Bounds from concavity in the t–J model on the chain with third-neighbour bonds at n = 2/5

Spin-½ electrons move on an infinite one-dimensional lattice, and the operators c are projected so that no site is doubly occupied. The bonds are of two types:
  α (first neighbours): j–(j+1), with t = 1, J = 1.5
  β (third neighbours): j–(j+3), with t = −0.5, J = 0.38
Each site has four bonds.

  H = Σ_bonds [−t T_ij + J(S_i·S_j − (1/4) n_i n_j)],

with T_ij = Σ_σ (c†_iσ c_jσ + h.c.), n_i = n_i↑ + n_i↓ and S_i the spin at i. There are n = 2/5 electrons per site, and e is the ground-state energy per site. Let x = −0.5 be the hopping on the β bonds. What do energy bounds at other values of x prove about w = ⟨∂H/∂x⟩ per site, in any ground state at x = −0.5?

Bounds on e and w are rounded outwards (lower ones down, upper ones up). Gaps come from the printed numbers.

Here w = −⟨T_ij on β bonds⟩, averaged over equivalent terms. The ground state at x = −0.5 is a trial state at any other x, so e(x) ≤ e(−0.5) + (x + 0.5)w. A lower bound at a larger x therefore limits w from below, and one at a smaller x from above.

Lower bounds come from Anderson's argument. In a symmetry-averaged state equivalent terms have equal means, so one cell of H − μ Σ n_i has the same mean as any cluster operator h with the same total coefficient for each type of term. That mean is at least the lowest level of h over all particle numbers. The coefficients are optimized on the sites 0 1 2 3 4, and then on 0 1 2 3 4 5 6 7 8 9, there with T_ij and S_i·S_j allowed on further pairs, in 9 s a point. Upper bounds are from matrix-product states of bond dimension up to 56. The gap between the two is given relative to the energy that the upper bound gains over uncorrelated sites, filled at random.

At x = −0.5, with sites numbered from 1 as listed, the coefficients on five sites, at μ = −1.63, round to
  h = −0.37(T_12 + T_45)/2 − 0.63(T_23 + T_34)/2 + 0.5(T_14 + T_25)/2 + 0.29(S_1·S_2 + S_4·S_5)/2 + 1.21(S_2·S_3 + S_3·S_4)/2 + 0.38(S_1·S_4 + S_2·S_5)/2 − 0.185(n_1 n_2 + n_4 n_5)/2 − 0.19(n_2 n_3 + n_3 n_4)/2 − 0.095(n_1 n_4 + n_2 n_5)/2 + 0.36(n_1 + n_5)/2 + 0.93(n_2 + n_4)/2 + 0.34 n_3.
With 0, 1, 2, … electrons the lowest levels are about 0.00, −0.14, −0.202, −0.162, −0.06, 0.32. The proved minimum gives e ≥ −0.2022 − 1.63 × 0.4 ≥ −0.855. A separate certificate, not shown, has less rounded coefficients, and its own minimum over all particle numbers gives −0.854.

At x = −1, the coefficients on five sites, at μ = −2.14, round to
  h = −0.44(T_12 + T_45)/2 − 0.56(T_23 + T_34)/2 + (T_14 + T_25)/2 + 0.5(S_1·S_2 + S_4·S_5)/2 + (S_2·S_3 + S_3·S_4)/2 + 0.38(S_1·S_4 + S_2·S_5)/2 + 0.255(n_1 n_2 + n_4 n_5)/2 − 0.63(n_2 n_3 + n_3 n_4)/2 − 0.095(n_1 n_4 + n_2 n_5)/2 + 0.61(n_1 + n_5)/2 + 1.18(n_2 + n_4)/2 + 0.35 n_3.
The levels are about 0.00, −0.29, −0.354, −0.350, 0.06, 0.86. The proved minimum gives e ≥ −0.3540 − 2.14 × 0.4 = −1.210. A separate certificate with less rounded coefficients gives −1.209.

The table's other lower bounds, including all those on 10 sites, come from separate certificates that are not shown. Unless stated otherwise, what follows uses the better lower bound in each row.
x | lower bound, 5 sites | lower bound, 10 sites | upper bound | uncorrelated sites | gap
−2 | −1.968 | −1.676 | – | – | –
−1.5 | −1.584 | −1.369 | – | – | –
−1 | −1.209 | −1.070 | −0.966 | −0.075 | 12%
−0.75 | −1.027 | −0.925 | – | – | –
−0.5 | −0.854 | −0.786 | −0.743 | −0.075 | 6.4%
−0.375 | −0.777 | −0.726 | – | – | –
−0.25 | −0.725 | −0.691 | −0.681 | −0.075 | 1.7%
−0.125 | −0.735 | −0.709 | – | – | –
0 | −0.798 | −0.744 | – | – | –

The chords from x = −0.5 are:
  to −2: w ≤ (−0.743 + 1.676)/1.5 ≤ 0.622
  to −1.5: w ≤ (−0.743 + 1.369) ≤ 0.626
  to −1: w ≤ (−0.743 + 1.070)/0.5 ≤ 0.654
  to −0.75: w ≤ (−0.743 + 0.925)/0.25 ≤ 0.728
  to −0.375: w ≥ (−0.726 + 0.743)/0.125 ≥ 0.136
  to −0.25: w ≥ (−0.691 + 0.743)/0.25 ≥ 0.208
  to −0.125: w ≥ (−0.709 + 0.743)/0.375 ≥ 0.090
  to 0: w ≥ (−0.744 + 0.743)/0.5 ≥ −0.002
So 0.208 ≤ w ≤ 0.622, from x = −0.25 and −2. The trial state has 0.388 (uncertified). With five sites the range is 0.072 to 0.817. The short chord to −0.375 is not the best, and over so small a step the gap 0.043 amounts to 0.34 in w.

At x = −1 the best chords go to −0.375 and −2: w ≥ (−0.726 + 0.966)/0.625 ≥ 0.384 and w ≤ (−0.966 + 1.676) ≤ 0.710, against 0.499 in the trial state.
At x = −0.25 the best chords go to −0.125 and −0.375: w ≥ (−0.709 + 0.681)/0.125 ≥ −0.224 and w ≤ (−0.681 + 0.726)/0.125 ≤ 0.360, against −0.022 in the trial state.
Thus w falls by at least 0.024 from x = −1 to −0.25. Concavity also fills in the table: e(−0.4375) is at least the average of −0.786 and −0.726, so at least −0.756, and at most −0.743 + 0.0625 × (0.622) ≤ −0.704.